Local energies of the spin-(3/2, ½) XX dimerized J₁–J₂ chain with single-ion anisotropy

Each cell n ∈ ℤ has spins aₙ and bₙ of lengths 3/2 and ½ (ħ = 1), and

H = Σₙ [aˣₙbˣₙ + aʸₙbʸₙ − 0.5 (bˣₙaˣₙ₊₁ + bʸₙaʸₙ₊₁) + 0.5 (aˣₙaˣₙ₊₁ + aʸₙaʸₙ₊₁ + bˣₙbˣₙ₊₁ + bʸₙbʸₙ₊₁) + 2 (aᶻₙ)²].

Bound the ground-state energy per cell, e, by Barta's inequality with Jastrow functions.

Bounds are rounded outwards (lower ones down, upper ones and ⟨H⟩ up). Gaps come from the printed bounds.

Turning a₁, b₂, a₃, b₄, … by π about z leaves no positive off-diagonal element. The ground state is then nonnegative, so for any ψ > 0, e is an average of the local energy Hψ/ψ per cell over configurations, and at least its minimum. For spins of length s and z component m, put ψ = φ Π √binomial(2s, s + m). A step from m to m ± 1 then contributes s ∓ m in place of a square root. A pattern lists the sites in the order a₁, b₁, a₂, … and repeats. Single and double arrows are m = ±½ and ±3/2.

For φ = 1 the local energy is 4.5 on ⇑↑, 2.25 on ⇑↓, −1.25 on ↑↑, −2 on ↑↓, −1.875 on ↑↑↑↓ and −2.25 on ↑↓↓↑, and a search of all patterns finds nothing lower than −2.25.

For φ = Πₙ u^((aᶻₙ)²), lowering aᶻₙ and raising bᶻₙ multiplies φ by u^(−2aᶻₙ + 1); lowering bᶻₙ and raising aᶻₙ₊₁, by u^(2aᶻₙ₊₁ + 1); lowering aᶻₙ and raising aᶻₙ₊₁, by u^(−2aᶻₙ + 2aᶻₙ₊₁ + 2); lowering bᶻₙ and raising bᶻₙ₊₁, by 1 (with the values before the move).

pattern | local energy | at u = 6/7
⇑↑ | 4.5 | 4.5000
⇑↓ | 4.5 − 2.25u⁻² | 1.4375
↑↑ | 0.5 − 1.75u² | −0.7857
↑↓ | −1 − u² | −1.7347
⇑↓⇓↑ | 4.25 − 2.25u⁻⁴ − 1.5u⁻² | −1.9601
↑↑↓↓ | −1.25 − 0.5u² − 0.25u⁴ | −1.7523
↑↓↓↑ | −1.75 − 0.25(u² + u⁴) | −2.06862

Each piece of the local energy depends on at most three consecutive spins, so a configuration is a path through overlapping words, and the lowest is a cycle. The table shows a few, including the lowest from a search of them all, the pattern ↑↓↓↑, so e ≥ −2.0687.

For φ = Πₙ u^((aᶻₙ)²) v^(2 bᶻₙaᶻₙ₊₁), lowering aᶻₙ and raising bᶻₙ multiplies φ by u^(−2aᶻₙ + 1) v^(−2bᶻₙ₋₁ + 2aᶻₙ₊₁); lowering bᶻₙ and raising aᶻₙ₊₁, by u^(2aᶻₙ₊₁ + 1) v^(−2aᶻₙ₊₁ − 1); lowering aᶻₙ and raising aᶻₙ₊₁, by u^(−2aᶻₙ + 2aᶻₙ₊₁ + 2) v^(−2bᶻₙ₋₁ + 2bᶻₙ); lowering bᶻₙ and raising bᶻₙ₊₁, by v^(−2aᶻₙ₊₁ + 2aᶻₙ₊₂).

pattern | local energy | at u = 16/19, v = 24/23
⇑↑ | 4.5 | 4.5000
⇑↓ | 4.5 − 0.75u⁻²v² − 1.5u⁻²v⁴ | 0.8406
↑↑ | 0.5 − 0.25u²v⁻² − 1.5u² | −0.7265
↑↓ | −v² − u² | −1.7980
⇑↑⇓↓ | 4.5 − 2.25u⁻⁴v² − 0.75u⁻²v² − 0.25v⁶ | −1.8461
↑↑↓↓ | −1.25v² − 0.5u² − 0.25u⁴v⁻² | −1.8311
↑↓↓↑ | 0.5 − 2.25v⁻² − 0.25(u²v⁻² + u⁴v²) | −1.8661
↑↓↑↓↓↑↓↑ | −1.375 − 0.375u²v⁻² − 0.25u²v² − 0.125u⁴ | −1.87513

With words of four spins, the search finds no cycle below the pattern ↑↓↑↓↓↑↓↑, so e ≥ −1.8752.

For φ = Πₙ u^((aᶻₙ)²) v^(2 aᶻₙbᶻₙ) w^(2 (aᶻₙaᶻₙ₊₁ + bᶻₙaᶻₙ₊₁)) t^(2 bᶻₙbᶻₙ₊₁), lowering aᶻₙ and raising bᶻₙ multiplies φ by u^(−2aᶻₙ + 1) v^(2aᶻₙ − 1) w^(−2aᶻₙ₋₁ − 2bᶻₙ₋₁) t^(2bᶻₙ₋₁ + 2bᶻₙ₊₁); lowering bᶻₙ and raising aᶻₙ₊₁, by u^(2aᶻₙ₊₁ + 1) v^(−2aᶻₙ + 2bᶻₙ₊₁) w^(2aᶻₙ − 2aᶻₙ₊₁ + 2aᶻₙ₊₂ − 1) t^(−2bᶻₙ₋₁ − 2bᶻₙ₊₁); lowering aᶻₙ and raising aᶻₙ₊₁, by u^(−2aᶻₙ + 2aᶻₙ₊₁ + 2) v^(−2bᶻₙ + 2bᶻₙ₊₁) w^(−2aᶻₙ₋₁ − 2bᶻₙ₋₁ + 2aᶻₙ + 2bᶻₙ − 2aᶻₙ₊₁ + 2aᶻₙ₊₂ − 2); lowering bᶻₙ and raising bᶻₙ₊₁, by v^(−2aᶻₙ + 2aᶻₙ₊₁) w^(−2aᶻₙ₊₁ + 2aᶻₙ₊₂) t^(−2bᶻₙ₋₁ + 2bᶻₙ₊₂).

pattern | local energy | at u = 19/25, v = 19/21, w = 20/21, t = 22/23
⇑↑ | 4.5 | 4.5000
⇑↓ | 4.5 − 1.5u⁻²v²w⁻²t⁻² − 0.75u⁻²v⁴w⁻⁴t⁻² | 0.7824
↑↑ | 0.5 − 0.5u²v⁻²w²t⁻² − u²w⁻² − 0.25u²t⁻² | −0.6444
↑↓ | 0.5 − t⁻² − 0.5v²w⁻²t⁻² − u²w⁻² | −1.7230
⇑↑⇓↓ | 4.5 − 2.25u⁻⁴v⁻²w¹² − 0.75u⁻²v⁻⁴w⁸t² − 0.25v⁻⁶w⁶t² | −1.5988
↑↑↓↓ | 0.5 − 0.75v⁻²w²t² − v⁻²w⁴ − 0.5u²v⁻²w⁻²t² − 0.25u⁴v²w⁻⁸ | −1.7221
↑↓↓↑ | 0.5 − t² − 0.25(v²w⁻²t² + u²w⁻⁴t² + u⁴v⁻²w⁻⁴) − v² | −1.7244
⇑↑⇓↓⇓↑ | 4.5 − 0.75(u⁻⁴v⁻²w⁴ + u⁻⁴w²) − 0.25u⁻²v⁻⁴w² − 0.5u⁻²v²w⁻⁴ − (1/12)(v⁻⁶ + w⁻⁶) | −1.5092
↑↓↓↑↓↑ | −1/6 − (1/3)t² − (5/12)v²w⁻² − (7/12)v² − 0.25u²w⁻⁴ − (1/12)(u²w⁻²t² + u⁴v⁻²w⁻⁴ + u⁴v⁻²w⁻²) − (1/6)u² | −1.7243
↑↓↑↓↓↑↓↑ | −0.5 − 0.5v²w⁻² − 0.125(v²t⁻² + u²w⁻² + u⁴v⁻²w⁻²) − 0.25(v² + u²w⁻⁴ + u²) | −1.7234

With words of seven spins, the search finds no cycle below the pattern ↑↓↓↑, so e ≥ −1.7244.

A matrix-product state of bond dimension 32 gives e ≤ −1.526. Each row below optimizes one factor for every product of z components of its type and of even degree. Distances count places in the order above. The factors printed above were simplified, so a row of the same type can do better. A gap is the distance to −1.526 as a fraction of that bound's depth below the infinite-temperature energy of 2.5.

products | factors | e ≥ | gap | some lowest patterns | ⟨H⟩ in ψ | time
one site | 1 | −2.065 | 13% | ⇑↓⇓↑, ↑↓↓↑ | −1.204 | 0.01 s
pairs, distance ≤ 1 | 3 | −1.866 | 8.4% | ⇑↑⇓↓, ↑↑↓↓, ↑↓↓↑ | −1.201 | 0.02 s
pairs, distance ≤ 2 | 5 | −1.714 | 4.7% | ↓↑, ⇑↑⇓↓, ↑↑↓↓ | −1.398 | 0.04 s
pairs, distance ≤ 3 | 7 | −1.701 | 4.3% | ↓↑, ⇑↑⇓↓, ↑↑↓↓ | −1.401 | 0.3 s
degree ≤ 4, distance ≤ 2 | 13 | −1.666 | 3.5% | ↓↑, ↑↑↓↓, ↑↑↑↓↓↓ | −1.422 | 0.4 s
degree ≤ 4, distance ≤ 3 | 25 | −1.642 | 2.9% | ↓↑, ↑↓↓↑, ↑↑↑↑⇓↓ | −1.412 | 3 s

So local energies and that state give −1.642 ≤ e ≤ −1.526. The lower bound comes from the optimized factors of the row “degree ≤ 4, distance ≤ 3”, by a separate certificate that is not printed. For comparison, locally translation-invariant density matrices on six spins give e ≥ −1.641 (0.6 s). Altogether, with those density matrices, −1.641 ≤ e ≤ −1.526.